Temple and Lehmann bounds for a Coulomb potential with an exponential well in the g wave

In the continuum in three dimensions, H = −½∇² + V(r) in atomic units, with V(r) = −1/r − 0.5e^(−0.25r). Bound the lowest level E with ℓ = 4, using N-term polynomials in r times r⁵ e^(−0.35r) or in r² times r⁵ e^(−0.008r²) as reduced radial functions. Errors are relative to the binding energy.

Bounds are rounded outwards (lower ones down, upper ones up), and Temple's parameter ρ is rounded down. Errors and the gap come from the printed numbers.

Temple's bound, E ≥ ⟨H⟩ − σ²/(ρ − ⟨H⟩) with σ² = ⟨H²⟩ − ⟨H⟩², follows from (H − E)(H − ρ) ≥ 0. It needs a ρ above ⟨H⟩ and no higher than the rest of this sector's spectrum. Interval arithmetic shows V + 10/r² ≥ −0.01699 + 0.0045203872/sinh²(0.056r) − 0.0507312288 sech²(0.056r). That Pöschl–Teller potential, a constant plus ½[α²s(s − 1)/sinh²(αr) − α²b(b + 1) sech²(αr)] with α = 0.056, s = 2.27 and b = 5.21, adds ½[−α²(b − s − 2n)²] to that constant for n nodes. It therefore has its second level at −0.01699 + ½[−(0.056·0.94)²] ≈ −0.018375, so take ρ = −0.0184. For reference, node counting gives −0.026611628 < E < −0.026611627. The tables give the N-term Ritz upper bound, that state's variance and Temple bound, and Lehmann's lower bound. Brackets give errors from the middle of the node count's interval.

For u = r⁵ e^(−0.35r), Hu/u = 0.75/r − 0.06125 − 0.5e^(−0.25r). ⟨1/r⟩ = 0.07 and ⟨e^(−0.25r)⟩ ≈ 0.03476312, so ⟨H⟩ ≈ −0.02613156. The square is 0.5625/r² − 0.091875/r + 0.0037515625 − 0.75e^(−0.25r)/r + 0.06125e^(−0.25r) + 0.25e^(−0.5r), so ⟨H²⟩ ≈ 0.0030625000 − 0.0064312500 + 0.0037515625 − 0.0024768725 + 0.0021292413 + 0.0006653111 ≈ 0.000700492 and σ² ≈ 0.000017634. Temple subtracts 0.000017634/0.0077316 ≈ 0.002281.
With u normalized and ru added, the matrices of 1, H and H² are S ≈ [[1, 15.7143], [15.7143, 269.388]], H ≈ [[−0.0261316, −0.41376], [−0.41376, −6.75652]] and G ≈ [[0.000700492, 0.0112649], [0.0112649, 0.18519]]. From the unrounded entries, Ritz's equation is λ² + 0.0352867λ + 0.000238804 ≈ 0. Lehmann's bound, the best Temple bound in the span, is the root below ρ of det(G − ρH − λ(H − ρS)), here λ² + 0.0273456λ − 0.0000226737 ≈ 0.
N | Ritz | its σ² | its Temple bound | Lehmann
1 | −0.02613 (1.8%) | 0.0000176 | −0.0285 (7.1%) | −0.0285 (7.1%)
2 | −0.02615 (1.7%) | 0.0000197 | −0.0287 (7.8%) | −0.0282 (6.0%)
3 | −0.0266015 (0.038%) | 7.04×10⁻⁷ | −0.026688 (0.29%) | −0.026672 (0.23%)
4 | −0.0266062 (0.020%) | 5.32×10⁻⁷ | −0.026672 (0.23%) | −0.026667 (0.21%)
6 | −0.02661104 (0.0022%) | 3.00×10⁻⁷ | −0.026648 (0.14%) | −0.026635 (0.088%)
8 | −0.02661151 (0.00044%) | 5.71×10⁻⁸ | −0.0266185 (0.026%) | −0.0266150 (0.013%)
At N = 8 (50 ms), the Ritz state's innermost 1% of probability carries 81% of σ², and its outermost 1% carries 1%. The node count's ρ = −0.01698 would take Lehmann's bound to −0.0266133 (0.0063%).

For u = r⁵ e^(−0.008r²), Hu/u = −1/r + 0.088 − 0.000128r² − 0.5e^(−0.25r). ⟨1/r⟩ = 256√10/(7875√π) ≈ 0.0579982, ⟨r²⟩ = 1375/4 = 343.75 and ⟨e^(−0.25r)⟩ ≈ 0.0167585, so ⟨H⟩ ≈ −0.0223775. The square is 1/r² − 0.176/r + 0.007744 + 0.000256r − 0.000022528r² + 0.000000016384r⁴ + e^(−0.25r)/r − 0.088e^(−0.25r) + 0.000128r²e^(−0.25r) + 0.25e^(−0.5r), so ⟨H²⟩ ≈ 0.00355556 − 0.01020768 + 0.00774400 + 0.00463986 − 0.00774400 + 0.00228800 + 0.00120843 − 0.00147475 + 0.00049067 + 0.00014919 ≈ 0.0006493 and σ² ≈ 0.0001485. Temple subtracts 0.0001485/0.003977 ≈ 0.03734.
Adding r²u gives S ≈ [[1, 343.75], [343.75, 139648]], H ≈ [[−0.0223775, −7.6661], [−7.6661, −2733.25]] and G ≈ [[0.000649266, 0.208657], [0.208657, 75.1198]]. From the unrounded entries, Ritz's equation is λ² + 0.0273584λ + 0.000111430 ≈ 0. Lehmann's is λ² + 0.0380688λ − 0.00115687 ≈ 0.
N | Ritz | its σ² | its Temple bound | Lehmann
1 | −0.02237 (16%) | 0.0001485 | −0.0598 (125%) | −0.0598 (125%)
2 | −0.02237 (16%) | 0.000150 | −0.0602 (126%) | −0.0581 (118%)
3 | −0.02489 (6.5%) | 0.000106 | −0.0413 (55%) | −0.0355 (33%)
4 | −0.02499 (6.1%) | 0.0001126 | −0.0421 (58%) | −0.0353 (33%)
6 | −0.02583 (2.9%) | 0.0000904 | −0.0380 (43%) | −0.0314 (18%)
8 | −0.02620 (1.5%) | 0.0000697 | −0.0352 (32%) | −0.0298 (12%)
At N = 8 (1.5 s), the Ritz state's innermost 1% of probability carries 57% of σ², and its outermost 1% carries 3%.

With ρ = −0.0184, the tables give at best −0.0266150 ≤ E ≤ −0.02661151, a gap of 0.013%.